A ring of 17 squares around 1/6 of a flux quantum

· A · · ·
B C D E ·
F G ○ H I
J K L M N
O P Q · ·

A flux f = 1/6 threads the hole ○, and the lettered unit squares are field-free, with Neumann walls. Bound the lowest eigenvalue λ₁ of the continuum magnetic Laplacian.

Bounds, including those on the difference between two levels, are rounded outwards (lower ones down, upper ones up). Gaps and that difference come from the printed bounds.

For an upper bound, let ψ have constant modulus, and let its phase change only across the strips from the hole to the outside: D of length 1; FG, HI and LQ of length 2. They add like resistors, to Σ1/length = 5/2, so λ₁ ≤ (π/3)²/(17×5/2) ≤ 0.0259.

From below, split ψ into its means on the squares and a remainder, which costs at least π². That gives 1/λ₁ ≤ 1/a + 1/π², where a is the lowest level of the squares' graph Laplacian, with the phase π/3 on KL and PQ. Less 0.00945, that matrix has these Gaussian pivots:

square | neighbours | diagonal | pivot
A | C | 0.99055 | 0.991
B | C F | 1.99055 | 1.991
C | A B D G | 3.99055 | 2.479
D | C E | 1.99055 | 1.587
E | D H | 1.99055 | 1.360
F | B G J | 2.99055 | 2.348
G | C F K | 2.99055 | 1.742
H | E I M | 2.99055 | 2.219
I | H N | 1.99055 | 1.540
J | F K O | 2.99055 | 2.387
K | G J L P | 3.99055 | 2.674
L | K M Q | 2.99055 | 2.617
M | H L N | 2.99055 | 2.002
N | I M | 1.99055 | 0.494
O | J P | 1.99055 | 1.413
P | K O Q | 2.99055 | 1.367
Q | L P | 1.99055 | 8.7×10⁻⁵

All 17 are positive, so a > 0.00945 and λ₁ ≥ 0.00944. On Crouzeix–Raviart triangles of diameter h:

h | edges | Liu's bound | linear Ritz | gap/Ritz | time
1 | 114 | 0.0105 | 0.0143 | 27% | 20 ms
1/2 | 432 | 0.0115 | 0.0131 | 12% | 30 ms
1/4 | 1680 | 0.01193 | 0.01253 | 4.8% | 70 ms
1/8 | 6624 | 0.01210 | 0.01235 | 2.0% | 0.3 s

Given Liu's bound on a higher level, Lehmann–Goerisch with quartic elements encloses two.

f | graph bound | given | λ₁ | λ₂ | strips' bound
1/10 | 0.00342 | λ₃ ≥ 0.471 | 0.004435 to 0.004436 | 0.3068 to 0.3069 | 2π²/2125 ≤ 0.00929
1/6 | 0.00944 | λ₃ ≥ 0.496 | 0.01222 to 0.01223 | 0.2780 to 0.2781 | 2π²/765 ≤ 0.0259
1/5 | 0.0134 | λ₃ ≥ 0.509 | 0.01749 to 0.01750 | 0.2622 to 0.2623 | 8π²/2125 ≤ 0.0372
3/10 | 0.0294 | λ₃ ≥ 0.546 | 0.03825 to 0.03827 | 0.2141 to 0.2142 | 18π²/2125 ≤ 0.0837
2/5 | 0.0485 | λ₃ ≥ 0.572 | 0.06379 to 0.06380 | 0.1710 to 0.1711 | 32π²/2125 ≤ 0.149
9/20 | 0.0568 | λ₃ ≥ 0.579 | 0.07511 to 0.07512 | 0.1552 to 0.1553 | 81π²/4250 ≤ 0.189
1/2 | 0.0603 | λ₃ ≥ 0.582 | 0.08012 to 0.08013 | 0.1486 to 0.1488 | 2π²/85 ≤ 0.233

At f = 1/2 they avoid crossing by 0.0684 to 0.0687, and the lower quartic state has these probabilities, in percent and uncertified:

   ·  5.8    ·    ·    ·
 7.7  5.6  1.6  0.1    ·
 8.7  7.5    ○  1.2  1.7
 9.9  8.9  6.6  3.5  2.6
10.6  9.7  8.3    ·    ·